Barta's bound for the XY model on a 12-site fragment of the square lattice

For 12 spins 1/2, H = Σ (SᵢˣSⱼˣ + SᵢʸSⱼʸ) over 15 bonds: 1–6, 2–3, 2–7, 3–4, 3–8, 4–5, 4–9, 5–6, 5–10, 6–11, 7–8, 7–12, 8–9, 9–10, 10–11. Bound the lowest energy E with total Sᶻ = 0, and the step from E to the lowest energy with Sᶻ = 1.

Bounds are rounded outwards (lower ones down, upper ones up) unless marked “about”, and the stars' minima are rounded down. Errors and the step's range come from the printed bounds.

Rotating the sublattice {1,3,5,7,9,11} by π about z (Marshall) makes every exchange element −1/2, so E ≥ min Hψ/ψ for any ψ > 0 on the 924 configurations with 6 spins down. If a counts antiparallel bonds, ψ = 1 has Hψ/ψ = −0.5a. As a is at most 15 and averages 15×2×6×6/(12×11) = 90/11, −7.5 ≤ E ≤ −4.090.

Take ψ = tᵃ with t = 1.13. Exchanging an antiparallel bond's spins adds −½t^(the change in a) to the diagonal energy. The worst configuration at each a:
a | configurations | down spins of the worst | Hψ/ψ
15 | 2 | {1,3,5,7,9,11} | −½(2t⁻² + 4t⁻³ + 9t⁻⁴) ≥ −4.930
13 | 6 | {2,4,6,7,8,10} | −½(t² + t⁻¹ + 3t⁻² + 2t⁻³ + 6t⁻⁴) ≥ −4.789
12 | 30 | {1,3,5,7,9,10} | −½(t³ + 2 + 4t⁻² + 2t⁻³ + 3t⁻⁴) ≥ −4.901
11 | 60 | {1,4,5,7,8,11} | −½(t + 6 + t⁻¹ + 2t⁻² + t⁻³) ≥ −5.138
10 | 94 | {2,4,6,7,9,11} | −½(2t + 8) ≥ −5.130
9 | 196 | {1,2,5,7,9,10} | −½(2t³ + 7) ≥ −4.943
8 | 204 | {1,5,7,8,9,10} | −½(t⁴ + t³ + t² + t + 4) ≥ −4.741
7 | 186 | {1,7…11} | −½(3t⁴ + 2t + 2) ≥ −4.576
6 | 86 | {2…6,11} | −½(2t⁴ + t³ + 2t² + t) ≥ −4.194
5 | 46 | {1…6} | −½(3t⁴ + 2t³) ≥ −3.889
4 | 6 | {3,4,5,8,9,10} | −½(2t⁴ + 2t³) ≥ −3.074
3 | 8 | {2,3,4,7,8,9} | −½(2t⁴ + t²) ≥ −2.269
So E ≥ −5.138. Raising t worsens the row a = 10, and lowering it a = 11. Numerically, those values of a hold 19% and 16% of the true state's weight.

For comparison, a star of d bonds with Sᶻ = m has its lowest level at −Δ/4 − ½√((d+1)²/4 + (Δ² − 1)m²) if |m| ≤ (d − 1)/2, where Δ = 0 is the zz coupling. Its polarized states, at Δd/4, lie higher. H is the sum of the stars of 1, 2 and 3 bonds around {1,3,5,7,9,11}, with the minima −2/4, −½√(1.5² − 1×0.5²) and −4/4, so E ≥ −0.5 − 0.708 − 4×1 = −5.208.

The eigenvector certifies −4.51762 ≤ E ≤ −4.51761. Barta's and Rayleigh's bounds, each optimized, with parameters counted after symmetry and errors relative to that upper end:
  tᵃ (1 parameter): −5.133 (14%) and −4.414 (2.3%)
  a factor per bond (8 parameters): −4.936 (9.3%) and −4.446 (1.6%)
  + pairs at distance 2 (17 parameters): −4.707 (4.2%) and −4.501 (0.37%)
  + all pairs (30 parameters, 0.1 s): −4.604 (1.9%) and −4.5132 (0.098%)
Rayleigh's best t is about 1.199, and at its unrounded value Barta's bound is about −5.3.

With 5 spins down, such functions give [−4.518, −4.4217]. So by them alone the step lies between −4.518 + 4.5132 = −0.0048 and −4.4217 + 4.604 = 0.1823, which doesn't even show its sign. That sector's eigenvector certifies [−4.42514, −4.42513], and the two eigenvectors narrow the difference to [0.09247, 0.09249].